The order of the low levels of LiHeH₂⁵⁺ (60° rhombus, R = 1.25 bohr)

Two electrons move in the continuum around fixed nuclei: Li, H(1), He and H(2) go round a rhombus of side R, whose angle at Li is 60°, where R = 1.25. In atomic units Ĥ = h₁ + h₂ + 1/r₁₂, with h = −∇²/2 − 3/r_Li − 1/r_H(1) − 2/r_He − 1/r_H(2). Energies omit the nuclear repulsion, 1/1.25 + 2·2/1.25 + 2·3/1.25 + 6/2.165 ≈ 11.571. The point group is C2v, with Li at (0, 0, 0.93), H(1) at (0, 0.63, −0.15), He at (0, 0, −1.24) and H(2) at (0, −0.63, −0.15). Levels are numbered 1¹A₁, 2¹A₁, … in each sector. How much of their order can be proved?

Bounds are rounded outwards (lower ones down, upper ones up). Gaps come from the printed numbers.

The states of h below −1.76 are counted by the eigenvalues above 1 of its Birman–Schwinger kernel. Expanding that in 1540 Sturmians, with a bound on the rest, shows that eigenvalue number 16 is at most 0.975, so there are only 15: 8×a₁ + 3×b₂ + 3×b₁ + a₂. Gaussian orbitals |i⟩ approximate those, and 2×b₂ + 3×a₁ + 2×b₁ more allow for correlation. Bounds on their residuals prove h ≥ Σ eᵢ|i⟩⟨i| − 1.76(1 − P), where P projects on all 22. These are the main ones used below, with their radius about the centre of charge, their mean inverse distance from each kind of centre (which shows where they sit) and their e:

orbital | √⟨r²⟩ | ⟨1/r_Li⟩ | ⟨1/r_H(1)⟩ | ⟨1/r_He⟩ | e
1a₁ | 1.01 | 2.88 | 0.87 | 0.50 | −7.111
2a₁ | 1.16 | 0.76 | 1.06 | 1.63 | −5.308
3a₁ | 1.31 | 0.91 | 1.00 | 1.38 | −3.855
1b₂ | 1.27 | 0.81 | 1.11 | 0.65 | −3.831
1b₁ | 1.4 | 0.82 | 0.77 | 0.59 | −3.423
4a₁ | 2.0 | 0.83 | 0.57 | 0.42 | −2.803

Without repulsion a configuration has its bare energy, the sum of its e. A state with an electron outside P is only known to lie above −7.111 − 1.76 = −8.871, a ceiling on every bound from these orbitals. Bazley's projection restores part of the repulsion: by Cauchy–Schwarz, 1/r₁₂ is at least the operator that is (Q r₁₂ Q)⁻¹ on a set Q of configurations and 0 elsewhere, so that replacement lowers every level. Here Q holds all 484 products, and the true Ĥ in the same space gives upper bounds (18 s). Each gap is relative to the level's distance below the one-electron ion at −7.107.

level | leading configuration (uncertified) | its bare energy | lower | upper | gap
1¹A₁ | (1a₁)² 90% | −7.111 − 7.111 = −14.222 | −12.752 | −12.619 | 2.4%
1³A₁ | 1a₁ 2a₁ 98% | −7.111 − 5.308 = −12.419 | −11.829 | −11.813 | 0.34%
2¹A₁ | 1a₁ 2a₁ 87% | −7.111 − 5.308 = −12.419 | −11.697 | −11.633 | 1.4%
2³A₁ | 1a₁ 3a₁ 98% | −7.111 − 3.855 = −10.966 | −10.289 | −10.262 | 0.86%
1³B₂ | 1a₁ 1b₂ 98% | −7.111 − 3.831 = −10.942 | −10.240 | −10.217 | 0.74%
1¹B₂ | 1a₁ 1b₂ 95% | −7.111 − 3.831 = −10.942 | −10.176 | −10.135 | 1.4%
3¹A₁ | 1a₁ 3a₁ 91% | −7.111 − 3.855 = −10.966 | −10.131 | −10.038 | 3.2%
1³B₁ | 1a₁ 1b₁ 96% | −7.111 − 3.423 = −10.534 | −9.849 | −9.828 | 0.77%
1¹B₁ | 1a₁ 1b₁ 91% | −7.111 − 3.423 = −10.534 | −9.793 | −9.756 | 1.4%
4¹A₁ | (2a₁)² 95% | −5.308 − 5.308 = −10.616 | −9.661 | −9.562 | 4.0%
3³A₁ | 1a₁ 4a₁ 93% | −7.111 − 2.803 = −9.914 | −9.315 | −9.287 | 1.3%
5¹A₁ | 1a₁ 4a₁ 80% | −7.111 − 2.803 = −9.914 | −9.268 | −9.216 | 2.5%

The same calculation puts every other level at −9.163 or above, so exactly 7·1 + 5·3 = 22 states lie lower, counting each level's spin and spatial degeneracy. The proved order is 1¹A₁ < 1³A₁ < 2¹A₁ < 2³A₁ < 1³B₂ < 1¹B₂ < 3¹A₁ < 1³B₁ < 1¹B₁ < 4¹A₁ < 3³A₁ < 5¹A₁. Repulsion puts 1¹B₁ below 4¹A₁, although 1a₁ 1b₁ starts 0.082 above (2a₁)².

Separate Temple–Lehmann bounds with correlated Gaussians narrow 1¹A₁ to [−12.6295482, −12.6294541], 1³A₁ to [−11.8147043, −11.8146329], 2¹A₁ to [−11.63994, −11.63967] and 1³B₂ to [−10.220161, −10.219894].

Where one configuration makes up at least half of both a triplet and a singlet of the same symmetry, the best of these enclosures test Hund's rule. The means are those of the pure configuration in each spin:

configuration | levels | ⟨r₁₂⟩ | ⟨1/r₁₂⟩ | singlet − triplet | lower level
1a₁ 2a₁ | 1³A₁, 2¹A₁ | 1.82, 1.69 | 0.621, 0.797 | [0.1746929, 0.1750343] | triplet
1a₁ 3a₁ | 2³A₁, 3¹A₁ | 1.74, 1.64 | 0.706, 0.918 | [0.131, 0.251] | triplet
1a₁ 1b₂ | 1³B₂, 1¹B₂ | 1.55, 1.44 | 0.749, 0.878 | [0.043894, 0.085161] | triplet
1a₁ 1b₁ | 1³B₁, 1¹B₁ | 1.58, 1.47 | 0.747, 0.876 | [0.035, 0.093] | triplet
1a₁ 4a₁ | 3³A₁, 5¹A₁ | 1.78, 1.74 | 0.662, 0.792 | [0.019, 0.099] | triplet